Bazley's bounds for two particles on a sphere around a magnetic monopole, with softened dipolar repulsion

Two charged particles on a sphere that is pierced evenly by two flux quanta have H = ½(π₁² + π₂²) + V, with V = 50/(1 + r³) along the chord r, for unit radius. The π are kinetic momenta, every Landau level is kept, and there is no Zeeman term. E is the lowest level with total angular momentum 0, whose states are spatially symmetric.

Bounds are rounded outwards (lower ones down, upper ones up). Gaps come from the printed numbers.

Write the state as f(r) times the free state in the lowest Landau level. On f, H = 1 + K + V, and means ⟨…⟩ have the weight r⁵ on [0, 2]. Here Krᵏ = ¼k(k + 6) rᵏ − k(k + 4) rᵏ⁻², so Kr² = −12 + 4r² and Kr⁴ = −32r² + 10r⁴. ⟨Krᵏ⟩ = 0 and ⟨r⟩ = 12/7 give ⟨r²⟩ = 3, ⟨r³⟩ = 16/3, ⟨r⁴⟩ = 48/5, ⟨r⁵⟩ = 192/11, ⟨r⁶⟩ = 32, ⟨r⁷⟩ = 768/13, ⟨r⁸⟩ = 768/7, ⟨r⁹⟩ = 1024/5 and ⟨r¹¹⟩ = 12288/17.

K has eigenfunctions f₀ = 1, f₁ = 1 − (1/3)r² and f₂ = 1 − (5/6)r² + (5/32)r⁴, at 0, 4 and 10, and ⟨f₁²⟩ = ⟨1 − (2/3)r² + (1/9)r⁴⟩ = 1 − 2 + 16/15 = 1/15 and ⟨f₂²⟩ = ⟨1 − (5/3)r² + (145/144)r⁴ − (25/96)r⁶ + (25/1024)r⁸⟩ = 1 − 5 + 29/3 − 25/3 + 75/28 = 1/84. If P projects on the first n, Schwarz's inequality gives Bazley's V ≥ P(PV⁻¹P)⁻¹P. K plus this smaller operator is an n × n matrix with all other levels untouched, so its levels are lower bounds. V⁻¹ = (1 + r³)/50 needs
⟨f₀|1 + r³|f₀⟩ = ⟨1 + r³⟩ = 1 + 16/3 = 19/3
⟨f₀|1 + r³|f₁⟩ = ⟨1 − (1/3)r² + r³ − (1/3)r⁵⟩ = 1 − 1 + 16/3 − 64/11 = −16/33
⟨f₁|1 + r³|f₁⟩ = ⟨1 − (2/3)r² + r³ + (1/9)r⁴ − (2/3)r⁵ + (1/9)r⁷⟩ = 703/2145
⟨f₀|1 + r³|f₂⟩ = ⟨1 − (5/6)r² + r³ + (5/32)r⁴ − (5/6)r⁵ + (5/32)r⁷⟩ = 8/429
⟨f₁|1 + r³|f₂⟩ = ⟨1 − (7/6)r² + r³ + (125/288)r⁴ − (7/6)r⁵ − (5/96)r⁶ + (125/288)r⁷ − (5/96)r⁹⟩ = −8/143
⟨f₂|1 + r³|f₂⟩ = ⟨1 − (5/3)r² + r³ + (145/144)r⁴ − (5/3)r⁵ − (25/96)r⁶ + (145/144)r⁷ + (25/1024)r⁸ − (25/96)r⁹ + (25/1024)r¹¹⟩ = 11279/204204.
Normalized, V⁻¹ ≈ [[0.1267, −0.03756, 0.003418], [−0.03756, 0.09832, −0.03972], [0.003418, −0.03972, 0.09279]], which is inverted before rounding.
n = 1 gives the level 50/(19/3) ≈ 7.895, but f₁ stays at 4, so only E − 1 ≥ 4.
For n = 2, inverting and adding K gives [[8.903, 3.401], [3.401, 15.470]], with lowest eigenvalue 12.1865 − √(3.2835² + 3.401²) ≈ 7.459 < 10, so E − 1 ≥ 7.459.
For n = 3, inverting and adding K gives [[9.048, 4.016, 1.385], [4.016, 18.079, 5.878], [1.385, 5.878, 23.241]], with lowest eigenvalue 7.471 < 18, so E − 1 ≥ 7.471.

Rayleigh–Ritz in the same functions gives upper bounds. Here are the bounds on E − 1, with gaps relative to V's shift of this level, about 7.47.
n | lower | upper | gap
1 | 4.000 | 9.067 | 68%
2 | 7.459 | 7.534 | 1.0%
4 | 7.4714142 | 7.4714208 | 8.8×10⁻⁵%
8 | 7.47141738068 | 7.47141738147 | 1.1×10⁻⁸%
Altogether 8.47141738068 ≤ E ≤ 8.47141738147.